A waveguide of width 4 with one bulge

x | 0 | 2 | 4 | 10 | 12 | 15 | 21 | 23 | 25 | 29 | 31
ceiling | 4 | 2 | 5 | 8 | 9 | 7 | 6 | 4 | 2 | 1 | 4
floor | 0 | −1 | −1 | 0 | 1 | 2 | 1 | 2 | 0 | −1 | 0

Two hard walls run straight between these heights, and level beyond them. Bound the eigenvalues λₙ of −∇² below the continuum.

Bounds are rounded outwards (lower ones down, upper ones up), and all levels with the potential V are rounded down. Gaps and percentages come from the printed numbers.

The continuum's edge is π²/16 = 0.6168503. A cross-section of width w costs at least V = π²/w², so the lowest level of −f″ + Vf is a lower bound. Trial states f(x) times the local transverse ground state instead see W = V + (π²(a² + ab + b²)/3 + (a − b)²/4)/w², where a and b are the floor's and ceiling's slopes. So every level of −f″ + Wf is an upper bound (Born–Huang).

x | w | a, b | Ww²
0 to 2 | 4 to 3 | −1/2, −1 | 19π²/12 + 1/16 = 15.69
2 to 4 | 3 to 6 | 0, 3/2 | 7π²/4 + 9/16 = 17.83
4 to 10 | 6 to 8 | 1/6, 1/2 | 121π²/108 + 1/36 = 11.09
10 to 12 | 8 | 1/2, 1/2 | 5π²/4 = 12.34
12 to 15 | 8 to 5 | 1/3, −2/3 | 10π²/9 + 1/4 = 11.22
15 to 21 | 5 | −1/6, −1/6 | 37π²/36 = 10.14
21 to 23 | 5 to 2 | 1/2, −1 | 5π²/4 + 9/16 = 12.90
23 to 25 | 2 | −1, −1 | 2π² = 19.74
25 to 29 | 2 | −1/4, −1/4 | 17π²/16 = 10.49
29 to 31 | 2 to 4 | 1/2, 3/2 | 25π²/12 + 1/4 = 20.81

At the energy edge − κ², the solution that decays on the left starts with f′/f = κ. By Sturm, a level lies lower exactly if f has a node or ends with f′/f < −κ. In unit steps, integrate with each step's least V at κ = 0.64, and with its largest W at κ = 0.58. The integration carries unrounded values.

to x | w there | least V | f′/f | largest W | f′/f
1 | 7/2 | 0.617 | 0.640 | 1.281 | 0.931
2 | 3 | 0.806 | 0.743 | 1.743 | 1.182
3 | 9/2 | 0.487 | 0.595 | 1.982 | 1.295
4 | 6 | 0.274 | 0.417 | 0.881 | 0.862
5 | 19/3 | 0.246 | 0.323 | 0.308 | 0.480
6 | 20/3 | 0.222 | 0.255 | 0.276 | 0.321
7 | 7 | 0.201 | 0.199 | 0.249 | 0.219
8 | 22/3 | 0.184 | 0.146 | 0.226 | 0.134
9 | 23/3 | 0.168 | 0.092 | 0.206 | 0.051
10 | 8 | 0.154 | 0.035 | 0.189 | −0.042
11 | 8 | 0.154 | −0.018 | 0.193 | −0.138
12 | 8 | 0.154 | −0.074 | 0.193 | −0.267
13 | 7 | 0.154 | −0.138 | 0.229 | −0.438
14 | 6 | 0.201 | −0.167 | 0.312 | −0.718
15 | 5 | 0.274 | −0.122 | 0.449 | −1.748
16 | 5 | 0.395 | 0.062 | 0.406 | node
17 | 5 | 0.395 | 0.226 | 0.406 | –
18 | 5 | 0.395 | 0.332 | 0.406 | –
19 | 5 | 0.395 | 0.387 | 0.406 | –
20 | 5 | 0.395 | 0.413 | 0.406 | –
21 | 5 | 0.395 | 0.425 | 0.406 | –
22 | 7/2 | 0.395 | 0.429 | 1.053 | –
23 | 2 | 0.806 | 0.685 | 3.225 | –
24 | 2 | 2.467 | 1.449 | 4.935 | –
25 | 2 | 2.467 | 1.501 | 4.935 | –
26 | 2 | 2.467 | 1.503 | 2.622 | –
27 | 2 | 2.467 | 1.503 | 2.622 | –
28 | 2 | 2.467 | 1.503 | 2.622 | –
29 | 2 | 2.467 | 1.503 | 2.622 | –
30 | 3 | 1.097 | 1.011 | 5.203 | –
31 | 4 | 0.617 | 0.725 | 2.312 | –

The first ends above −0.64 with no node, so no level is below 0.2072. The second has a node, so λ₁ ≤ 0.2805. These and finer steps give these levels, where with V only the first is a bound:

step | levels with V | with W
1 | 0.2178, 0.3552, 0.4810, 0.5902 | 0.2729, 0.4408, 0.5554
1/4 | 0.2254, 0.3720, 0.4954 | 0.2619, 0.4213, 0.5402
1/32 | 0.2278, 0.3772, 0.4997 | 0.2591, 0.4161, 0.5364

Cutting off a lead 1.5 widths down with a Robin wall of coefficient κ leaves a tail that costs at least its threshold minus κ². So λₙ is at least the smaller of that and the cut region's n-th level, which finite elements bound by Lehmann–Goerisch. The same functions, with tails that decay at the rate κ, give upper bounds. Binding is the edge minus the upper bound.

n | κ | lower | upper | binding/edge | gap/binding
1 | 0.6042 | 0.251627 | 0.251628 | 59.2% | 0.00027%
2 | 0.4653 | 0.400292 | 0.400293 | 35.1% | 0.00046%
3 | 0.3084 | 0.521702 | 0.521704 | 15.4% | 0.0021%

Neumann cuts at x = 0 and 31 leave level 4 at or above 0.6659, so exactly three levels lie below the edge. Of the binding energies of the first three, in steps of 1/32, V gives 107%, 111% and 123%, and W gives 98%, 93% and 85%.